Moment hierarchy for the spin-1 Heisenberg model on a partly bond-decorated Cairo pentagonal lattice, J = (1, 1)

Spins 1 sit on the infinite Cairo pentagonal lattice with an extra site on each bond of one kind. Its 2D cell has eight sites (A1, A2, B1 to B4, C1, C2), and B4(0,1) is B4 shifted by (0,1) cells. Each cell's twelve bonds form two symmetry classes:
class 1, J₁ = 1: A1–B1, A1–B2, A1–B3, A1–B4(0,1), A2–B1, A2–B2(−1,−1), A2–B3(−1,0), A2–B4 (original bonds, making a connected net)
class 2, J₂ = 1: B1–C1, B2–C1(1,0), B3–C2, B4–C2 (making three-site paths)
H = Σ J Sᵢ·Sⱼ counts each bond once, with ħ = 1. Bound the ground-state energy per site, e.

Bounds and proved ranges are rounded outwards (lower ends down, upper ends up), and a tiny safety margin can shift even round values. Gaps and percentages come from the printed numbers.

Let c₁, c₂ be the means of ⟨S·S⟩ over each class. Then e = c₁ + 0.5 c₂. Squares give a first bound. Their four-spin terms cancel by S×S = iS, and an unbonded pair is given its extreme S·S.
Let S be A1's spin, and L₁ the sum over B1, B2, B3, B4(0,1). For U = −5S − L₁ + iS×L₁ and V = 5 + S·L₁,
  0 ≤ U†·U + V² = 75 + 27S·L₁ + 3L₁².
On average S·L₁ = 4c₁ and L₁² ≤ 20, so 108c₁ ≥ −135.
Let S be B1's spin, and L₁ the sum over A1, A2 and L₂ the spin of C1. For U = −3.4 S − 0.8 L₁ − L₂ + iS×(0.8 L₁ + L₂) and V = 3.4 + S·(0.8 L₁ + L₂),
  0 ≤ U†·U + V² = 34.68 + 14.4 S·L₁ + 17.4 S·L₂ + 1.92 L₁² + 4.8 L₁·L₂ + 3L₂².
On average S·L₁ = 2c₁, S·L₂ = c₂, L₁² ≤ 6, L₁·L₂ ≤ 2 and L₂² = 2, so 28.8 c₁ + 17.4 c₂ ≥ −61.8.
Multiplying by 0.001596 and 0.02874 and adding gives e ≥ −1.9916 + R, with the remainder R = −0.00008 c₁ − 0.00008 c₂ (rounded away from zero). Since c₁ ≤ 1 and c₂ ≤ 1, R ≥ −0.00016. So e ≥ −1.9918.

Any state bounds e from above. These repeat a unit along the given cell vectors, perhaps with commuting or disjoint gates on top, so that interval arithmetic can evaluate them on the infinite lattice.
optimized unit | repeated by | e ≤
eight unentangled spins | (1,0) (0,1) | −1.5 + 10⁻⁶
eight spins with 12 commuting gates exp(−iθSᶻSᶻ), one a bond, in local axes | (1,0) (0,1) | −1.7630
two 8-site clusters | (1,0) (0,2) | −1.7145
one 8-site cluster joined by two 3-site and one 2-site gate | (1,0) (0,1) | −1.8056

The matrix ⟨P†Q⟩ over any list of operators is positive semidefinite in every state. A ground state averaged over symmetries keeps its energy, so entries can be equated under translations and 8 point operations, and many vanish or coincide by spin symmetries and time reversal. Optimizing over the remaining entries, or moments, is a semidefinite program, whose dual certificate is verified in interval arithmetic. Lists are centred on A1, B1 and C1, with 1 included, and reach is the sum of an operator's sites' distances from the centre, in bonds. For example, with A1, B1, B2 as sites 0 to 2, the matrix's real part, summed over components, includes
P \ Q | S₀ | S₁ | S₂ | iS₀×S₁ | iS₀×S₂
S₀ | 2 | c₁ | c₁ | −c₁ | −c₁
S₁ | c₁ | 2 | ⟨S₁·S₂⟩ | c₁ | 0
S₂ | c₁ | ⟨S₁·S₂⟩ | 2 | 0 | c₁
iS₀×S₁ | −c₁ | c₁ | 0 | 4 − c₁ − ⟨(S₀·S₁)²⟩ | 2⟨S₁·S₂⟩ − Re⟨(S₀·S₁)(S₀·S₂)⟩
iS₀×S₂ | −c₁ | 0 | c₁ | 2⟨S₁·S₂⟩ − Re⟨(S₀·S₁)(S₀·S₂)⟩ | 4 − c₁ − ⟨(S₀·S₂)²⟩

rung | operators added (how many at each centre) | moments | e ≥ | relative gap to −1.8056 | uncertified c₁, c₂ | seconds
1 | Sᵢ to reach 1 (5+4+3) | 7 | −3.0001 | 66% | −2.00, −2.00 | <0.1
2 | Sᵢ to reach 4 (41+37+33) | 89 | −3.0001 | 66% | −2.00, −2.00 | <0.1
3 | Sᵢ·Sⱼ on bonds to reach 7 (48+44+36) | 230 | −3.0001 | 66% | −2.00, −2.00 | <0.1
4 | Sᵢ×Sⱼ on bonds to reach 5 (28+24+18) | 366 | −1.8960 | 5.0% | −1.20, −1.40 | 0.2
5 | rank-2 SᵢSⱼ on bonds to reach 5 (28+24+18) | 366 | −1.8960 | 5.0% | −1.20, −1.40 | 0.2
6 | products of spins two steps apart to reach 2 (42+30+15) | 831 | −1.8675 | 3.4% | −1.17, −1.39 | 0.5
7 | three-spin products to reach 3 (56+40+20) | 1359 | −1.8581 | 2.9% | −1.17, −1.39 | 1
8 | Sᵢ to reach 7 (113+109+105); Sᵢ×Sⱼ on bonds to reach 9 (76+69+66); rank-2 SᵢSⱼ on bonds to reach 7 (48+44+36); products of spins two steps apart to reach 4 (114+99+63); three-spin products to reach 5 (72+64+28) | 4347 | −1.8456 | 2.2% | −1.16, −1.38 | 40
Rank 2 is the symmetric traceless part of the tensor product, and pairs two steps apart get all three products. Three-spin products live on connected triples, as Sᵢ(Sⱼ·Sₖ) and Sᵢ·(Sⱼ×Sₖ). The levels of a two-arm star require c₁ + c₂ ≥ −3, but rungs 1, 2 and 3 have −4.00, −4.00 and −4.00. Rung 4 has −2.60.

Starting from rung 7's −1.8581, each group of operators is either dropped or extended by one shell, and the extensions' gains were used to choose rung 8:
operators | e ≥ if dropped | next reach (how many) | moments | e ≥ if extended
Sᵢ | −1.9114 | 5 (61+57+53) | 1636 | −1.8544
Sᵢ·Sⱼ on bonds | −1.8645 | 9 (76+69+66) | 1549 | −1.8580
Sᵢ×Sⱼ on bonds | −1.9002 | 7 (48+44+36) | 1657 | −1.8523
rank-2 SᵢSⱼ on bonds | −1.8581 | 7 (48+44+36) | 1657 | −1.8581
products of spins two steps apart | −1.8659 | 4 (114+99+63) | 2089 | −1.8554
three-spin products | −1.8675 | 5 (72+64+28) | 1852 | −1.8563
Dropping Sᵢ costs most, 0.0533 or 102% of that rung's gap. Of the extensions that were run, that of Sᵢ×Sⱼ on bonds gains most, 0.0058 or 11% of that rung's gap.

Rung 8 raises the −1.9918 worked out above to −1.8456, with a separate certificate that isn't printed. So −1.8456 ≤ e ≤ −1.8056, which is 0.3056 to 0.3456 below the unentangled state's −1.5. Quantum Monte Carlo on 800 sites at temperature 1/20 gives an uncertified −1.8189 ± 0.0003, 67% of the way from the lower bound to the upper. Minimizing and maximizing a mean under rung 7 and e ≤ −1.8056 bounds it too.
symmetry-averaged mean | rung 8, uncertified | best trial state | proved range
c₁ | −1.158 | −1.139 | −1.215 to −1.063
c₂ | −1.376 | −1.334 | −1.484 to −1.182
S·S on A1–C1 (2 steps) | 0.843 | not run | 0.631 to 0.963
S·S on A1–A2 (2 steps) | 0.810 | not run | 0.498 to 0.980
S·S on A1–B4 (3 steps) | −0.801 | not run | −1.060 to −0.447
S·S on A1–B1(0,1) (3 steps) | −0.750 | not run | −1.069 to −0.297
S·S on A1–A1(1,0) (4 steps) | 0.761 | not run | not run

At other values of the spin S, rung 7 and a state with commuting gates, its repeating unit and angles chosen afresh for each row, give these bounds, beside the rung's uncertified means, all divided by S²:
S | e/S² ≥ | e/S² ≤ | relative gap | c₁ | c₂ | S·S on A1–C1
1/2 | −2.2650 | −2.0675 | 9.6% | −1.35 | −1.82 | 0.77
3/2 | −1.7298 | −1.6709 | 3.5% | −1.11 | −1.24 | 0.90
2 | −1.6689 | −1.6265 | 2.6% | −1.08 | −1.18 | 0.93
5/2 | −1.6335 | −1.6004 | 2.1% | −1.06 | −1.14 | 0.94
3 | −1.6103 | −1.5832 | 1.7% | −1.05 | −1.11 | 0.95